From DG towards DQG, one inequality at a time: HSiO with Si–O at 2.6 Å, (7e, 7o)

The model geometry is Cs, with these bond lengths in Å: Si–O 1.54; Si–H 1.54. Angle: H–Si–O 119°. From there Si–O is set to 2.6 Å, the pieces moving rigidly. H is the Coulomb Hamiltonian of 7 electrons in the 7 natural orbitals of a ²A′ CASSCF/cc-pVDZ solution, with 8 inner orbitals (6 a′, 2 a″) kept full. This finite model is defined by its integrals in double precision, and its lower bounds say nothing about the continuum.

Orbitals (Cs labels; main atomic weights):
1 (a′): σ(Si–H); H 1s 50%, Si 3s 27%
2 (a′): on Si; Si 3s 61%, Si 3p 29%
3 (a′): σ(Si–O); O 2p 62%, Si 3p 38%
4 (a′): O 2p
5 (a′): σ*(Si–O); Si 3p 60%, O 2p 34%
6 (a″): Si 3pπ
7 (a′): σ*(Si–H); Si 3p 46%, H 1s 43%

The determinant Φ with occupations |2221000⟩ and unpaired spins up lies at −364.1549 hartree. E is H's lowest doublet eigenvalue, in millihartree (mEh) from there, and −E will be called the correlation energy. Starting from the DG lower bound, how much does each short violated inequality of type Q buy?

Energy bounds are rounded outwards (lower ones down, upper ones up). The gaps and percentages that follow come from the printed numbers.

⟨H⟩ is linear in the one- and two-electron density matrices (the moments), so its minimum under conditions that every state obeys is a lower bound, here certified in interval arithmetic. The minimizing moments are called the optimum. With annihilators a, occupations n = a†a and their total N, ⟨B†B⟩ ≥ 0 for any linear combination B of monomials aa (D), a†a† (Q) or a†a (G). With S_z = S = 1/2, the sum rules are ⟨X(N↑ − 4)⟩ = ⟨X(N↓ − 3)⟩ = ⟨XS₊⟩ = 0 for X = 1 or a†a.

Full CI (420 ²A′ functions) gives a state Ψ with the leading weights |2221000⟩ 0.786, |2201200⟩ 0.107, |2211100⟩ 0.052, |2021020⟩ 0.023, |2111020⟩ 0.0073, |0221002⟩ 0.0058 and occupations 1.978, 1.925, 1.707, 1.000, 0.287, 0.076, 0.026. Ψ proves E ≤ −110.90 and is numerically exact, so a lower bound's gap to that is its own slack. DG gives E ≥ −132.35, a gap of 19% of the correlation energy, and DQG gives E ≥ −121.43 (9.5%, in 0.9 s). Each step below finds a few monomials that expose a violation in the last optimum, imposes the condition on all their combinations (a small block of its matrix), and minimizes again. Progress is given as a share of the way from DG to DQG. Moments are uncertified, and those of the DG optimum include the occupations 1.960, 1.881, 1.658, 1.027, 0.333, 0.105, 0.036.

Step 1. The optimum violates Q on orbitals 2 [on Si], 3 [σ(Si–O)] and 5 [σ*(Si–O)]. Take B₁ = a†₅↑a†₅↓, B₂ = a†₃↑a†₃↓ and B₃ = a†₂↑a†₂↓.
rounded mean of | Ψ | DG
B₁†B₁ = (1−n₅↑)(1−n₅↓) = 1 − n₅↑ − n₅↓ + n₅↑n₅↓ | 0.828 | 0.806
B₂†B₂ = (1−n₃↑)(1−n₃↓) = 1 − n₃↑ − n₃↓ + n₃↑n₃↓ | 0.114 | 0.112
B₃†B₃ = (1−n₂↑)(1−n₂↓) = 1 − n₂↑ − n₂↓ + n₂↑n₂↓ | 0.030 | 0.038
B₁†B₂ = a₅↓a₅↑a†₃↑a†₃↓ = a†₃↑a†₃↓a₅↓a₅↑ | −0.303 | −0.298
B₁†B₃ = a₅↓a₅↑a†₂↑a†₂↓ = a†₂↑a†₂↓a₅↓a₅↑ | −0.020 | −0.101
B₂†B₃ = a₃↓a₃↑a†₂↑a†₂↓ = a†₂↑a†₂↓a₃↓a₃↑ | 0.010 | −0.009
For B = B₁ + 2B₂ + 2B₃, the last column gives ⟨B†B⟩ = 0.806 + 4×0.112 + 4×0.038 − 4×0.298 − 4×0.101 − 8×0.009 = −0.262, against 0.192 in Ψ. Then E ≥ −131.94, up by 0.41, and 3.8% of the way.

Step 2. The optimum violates Q on orbital 4 [O 2p]. For B = a†₄↑a†₄↓, B†B = (1−n₄↑)(1−n₄↓) = 1 − n₄↑ − n₄↓ + n₄↑n₄↓ has the rounded mean 0.000 in Ψ, but −0.009 in that optimum. Then E ≥ −131.63, up by 0.31, and 6.6% of the way.

Step 3. The optimum violates Q on orbitals 2 [on Si], 3 [σ(Si–O)] and 5 [σ*(Si–O)]. Take B₁ = a†₂↑a†₂↓ and B₂ = a†₃↑a†₅↓.
rounded mean of | Ψ | after step 2
B₁†B₁ = (1−n₂↑)(1−n₂↓) = 1 − n₂↑ − n₂↓ + n₂↑n₂↓ | 0.030 | 0.041
B₂†B₂ = (1−n₃↑)(1−n₅↓) = 1 − n₃↑ − n₅↓ + n₃↑n₅↓ | 0.014 | 0.013
B₁†B₂ = a₂↓a₂↑a†₃↑a†₅↓ = a†₃↑a†₅↓a₂↓a₂↑ | −0.001 | −0.037
In the last column the cross term's size exceeds the Cauchy–Schwarz limit √(0.041×0.013) = 0.023. For B = B₁ + B₂, ⟨B†B⟩ = 0.041 + 0.013 − 2×0.037 = −0.020, against 0.042 in Ψ. Then E ≥ −131.51, up by 0.12, and 7.7% of the way.

Step 4. The optimum violates Q on orbitals 2 [on Si], 3 [σ(Si–O)], 5 [σ*(Si–O)] and 6 [Si 3pπ]. Take B₁ = a†₆↑a†₆↓, B₂ = a†₂↑a†₂↓ and B₃ = a†₃↑a†₅↓.
rounded mean of | Ψ | after step 3
B₁†B₁ = (1−n₆↑)(1−n₆↓) = 1 − n₆↑ − n₆↓ + n₆↑n₆↓ | 0.962 | 0.935
B₂†B₂ = (1−n₂↑)(1−n₂↓) = 1 − n₂↑ − n₂↓ + n₂↑n₂↓ | 0.030 | 0.042
B₃†B₃ = (1−n₃↑)(1−n₅↓) = 1 − n₃↑ − n₅↓ + n₃↑n₅↓ | 0.014 | 0.016
B₁†B₂ = a₆↓a₆↑a†₂↑a†₂↓ = a†₂↑a†₂↓a₆↓a₆↑ | −0.164 | −0.187
B₁†B₃ = a₆↓a₆↑a†₃↑a†₅↓ = a†₃↑a†₅↓a₆↓a₆↑ | −0.002 | 0.006
B₂†B₃ = a₂↓a₂↑a†₃↑a†₅↓ = a†₃↑a†₅↓a₂↓a₂↑ | −0.001 | −0.026
For B = B₁ + 4B₂ + 3B₃, the last column gives ⟨B†B⟩ = 0.935 + 16×0.042 + 9×0.016 − 8×0.187 + 6×0.006 − 24×0.026 = −0.333, against 0.220 in Ψ. Then E ≥ −131.14, up by 0.37, and 11% of the way.

Step 5. The optimum violates Q on orbitals 3 [σ(Si–O)] and 5 [σ*(Si–O)]. For B = a†₃↑a†₅↑, B†B = (1−n₃↑)(1−n₅↑) = 1 − n₃↑ − n₅↑ + n₃↑n₅↑ has the mean 0.004 in Ψ, but −0.006 in that optimum. Then E ≥ −131.05, up by 0.09, and 12% of the way.

Step 6. The optimum violates Q on orbitals 2 [on Si], 3 [σ(Si–O)] and 5 [σ*(Si–O)]. Take B₁ = a†₂↑a†₅↑ and B₂ = a†₃↑a†₅↑.
rounded mean of | Ψ | after step 5
B₁†B₁ = (1−n₂↑)(1−n₅↑) = 1 − n₂↑ − n₅↑ + n₂↑n₅↑ | 0.030 | 0.018
B₂†B₂ = (1−n₃↑)(1−n₅↑) = 1 − n₃↑ − n₅↑ + n₃↑n₅↑ | 0.004 | 0.000
B₁†B₂ = −(1 − n₅↑)a†₃↑a₂↑ | 0.011 | 0.014
For B = B₁ − B₂, the last column gives ⟨B†B⟩ = 0.018 + 0.000 − 2×0.014 = −0.010, against 0.012 in Ψ. Then E ≥ −130.76, up by 0.29, and 15% of the way.

Step 7. The optimum violates Q on orbitals 2 [on Si], 3 [σ(Si–O)], 5 [σ*(Si–O)] and 6 [Si 3pπ]. Take B₁ = a†₆↑a†₆↓, B₂ = a†₂↑a†₂↓ and B₃ = a†₃↓a†₅↑.
rounded mean of | Ψ | after step 6
B₁†B₁ = (1−n₆↑)(1−n₆↓) = 1 − n₆↑ − n₆↓ + n₆↑n₆↓ | 0.962 | 0.932
B₂†B₂ = (1−n₂↑)(1−n₂↓) = 1 − n₂↑ − n₂↓ + n₂↑n₂↓ | 0.030 | 0.044
B₃†B₃ = (1−n₃↓)(1−n₅↑) = 1 − n₃↓ − n₅↑ + n₃↓n₅↑ | 0.015 | 0.038
B₁†B₂ = a₆↓a₆↑a†₂↑a†₂↓ = a†₂↑a†₂↓a₆↓a₆↑ | −0.164 | −0.183
B₁†B₃ = a₆↓a₆↑a†₃↓a†₅↑ = a†₃↓a†₅↑a₆↓a₆↑ | −0.001 | −0.011
B₂†B₃ = a₂↓a₂↑a†₃↓a†₅↑ = a†₃↓a†₅↑a₂↓a₂↑ | −0.002 | 0.033
For B = B₁ + 4B₂ − 3B₃, the last column gives ⟨B†B⟩ = 0.932 + 16×0.044 + 9×0.038 − 8×0.183 + 6×0.011 − 24×0.033 = −0.212, against 0.319 in Ψ. Then E ≥ −130.67, up by 0.09, and 15% of the way.

Step 8. The optimum violates Q on orbitals 1 [σ(Si–H)], 2 [on Si], 3 [σ(Si–O)] and 5 [σ*(Si–O)]. Take B₁ = a†₅↑a†₅↓, B₂ = a†₃↑a†₃↓ and B₃ = a†₁↑a†₂↓.
rounded mean of | Ψ | after step 7
B₁†B₁ = (1−n₅↑)(1−n₅↓) = 1 − n₅↑ − n₅↓ + n₅↑n₅↓ | 0.828 | 0.812
B₂†B₂ = (1−n₃↑)(1−n₃↓) = 1 − n₃↑ − n₃↓ + n₃↑n₃↓ | 0.114 | 0.115
B₃†B₃ = (1−n₁↑)(1−n₂↓) = 1 − n₁↑ − n₂↓ + n₁↑n₂↓ | 0.003 | 0.011
B₁†B₂ = a₅↓a₅↑a†₃↑a†₃↓ = a†₃↑a†₃↓a₅↓a₅↑ | −0.303 | −0.290
B₁†B₃ = a₅↓a₅↑a†₁↑a†₂↓ = a†₁↑a†₂↓a₅↓a₅↑ | 0.007 | 0.041
B₂†B₃ = a₃↓a₃↑a†₁↑a†₂↓ = a†₁↑a†₂↓a₃↓a₃↑ | −0.003 | 0.006
For B = B₁ + 2B₂ − 2B₃, the last column gives ⟨B†B⟩ = 0.812 + 4×0.115 + 4×0.011 − 4×0.290 − 4×0.041 − 8×0.006 = −0.056, against 0.080 in Ψ. Then E ≥ −130.63, up by 0.04, and 16% of the way.

Step 9. The optimum violates Q on orbitals 1 [σ(Si–H)], 2 [on Si], 3 [σ(Si–O)] and 5 [σ*(Si–O)]. Take B₁ = a†₃↑a†₅↓, B₂ = a†₁↑a†₁↓ and B₃ = a†₁↓a†₂↑.
rounded mean of | Ψ | after step 8
B₁†B₁ = (1−n₃↑)(1−n₅↓) = 1 − n₃↑ − n₅↓ + n₃↑n₅↓ | 0.014 | 0.021
B₂†B₂ = (1−n₁↑)(1−n₁↓) = 1 − n₁↑ − n₁↓ + n₁↑n₁↓ | 0.008 | 0.015
B₃†B₃ = (1−n₁↓)(1−n₂↑) = 1 − n₁↓ − n₂↑ + n₁↓n₂↑ | 0.003 | 0.014
B₁†B₂ = a₅↓a₃↑a†₁↑a†₁↓ = a†₁↑a†₁↓a₅↓a₃↑ | −0.001 | −0.019
B₁†B₃ = a₅↓a₃↑a†₁↓a†₂↑ = a†₁↓a†₂↑a₅↓a₃↑ | −0.001 | −0.020
B₂†B₃ = (1 − n₁↓)a†₂↑a₁↑ | −0.003 | 0.000
For B = B₁ + B₂ + B₃, the last column gives ⟨B†B⟩ = 0.021 + 0.015 + 0.014 − 2×0.019 − 2×0.020 + 2×0.000 = −0.028, against 0.015 in Ψ. Then E ≥ −130.57, up by 0.06, and 16% of the way.

Step 10. The optimum violates Q on orbitals 1 [σ(Si–H)], 3 [σ(Si–O)] and 5 [σ*(Si–O)]. Take B₁ = a†₅↑a†₅↓, B₂ = a†₃↑a†₃↓ and B₃ = a†₁↑a†₁↓.
rounded mean of | Ψ | after step 9
B₁†B₁ = (1−n₅↑)(1−n₅↓) = 1 − n₅↑ − n₅↓ + n₅↑n₅↓ | 0.828 | 0.813
B₂†B₂ = (1−n₃↑)(1−n₃↓) = 1 − n₃↑ − n₃↓ + n₃↑n₃↓ | 0.114 | 0.116
B₃†B₃ = (1−n₁↑)(1−n₁↓) = 1 − n₁↑ − n₁↓ + n₁↑n₁↓ | 0.008 | 0.015
B₁†B₂ = a₅↓a₅↑a†₃↑a†₃↓ = a†₃↑a†₃↓a₅↓a₅↑ | −0.303 | −0.289
B₁†B₃ = a₅↓a₅↑a†₁↑a†₁↓ = a†₁↑a†₁↓a₅↓a₅↑ | −0.010 | −0.075
B₂†B₃ = a₃↓a₃↑a†₁↑a†₁↓ = a†₁↑a†₁↓a₃↓a₃↑ | 0.004 | 0.003
For B = B₁ + 2B₂ + 2B₃, the last column gives ⟨B†B⟩ = 0.813 + 4×0.116 + 4×0.015 − 4×0.289 − 4×0.075 + 8×0.003 = −0.095, against 0.096 in Ψ. Then E ≥ −130.51, up by 0.06, and 17% of the way.

Some later steps, taken in the same way:
step | type | the block's lowest eigenvalue | E ≥ | of the way | gap over −E
15 | Q | −0.0024 | −130.17 | 20% | 17%
20 | Q | −0.0020 | −130.08 | 21% | 17%
30 | Q | −0.00052 | −130.00 | 22% | 17%
40 | Q | −0.000021 | −129.99 | 22% | 17%

At step 10, withdrawing the block of step 1, 2, 3, 4, 5, 6, 7, 8, 9 or 10 would cost 0.64, 0.47, under 0.01, 0.36, under 0.01, 0.32, 0.08, 0.06, 0.08 or 0.06 mEh. After step 40, the whole matrix still has an eigenvalue of −0.050 in Q.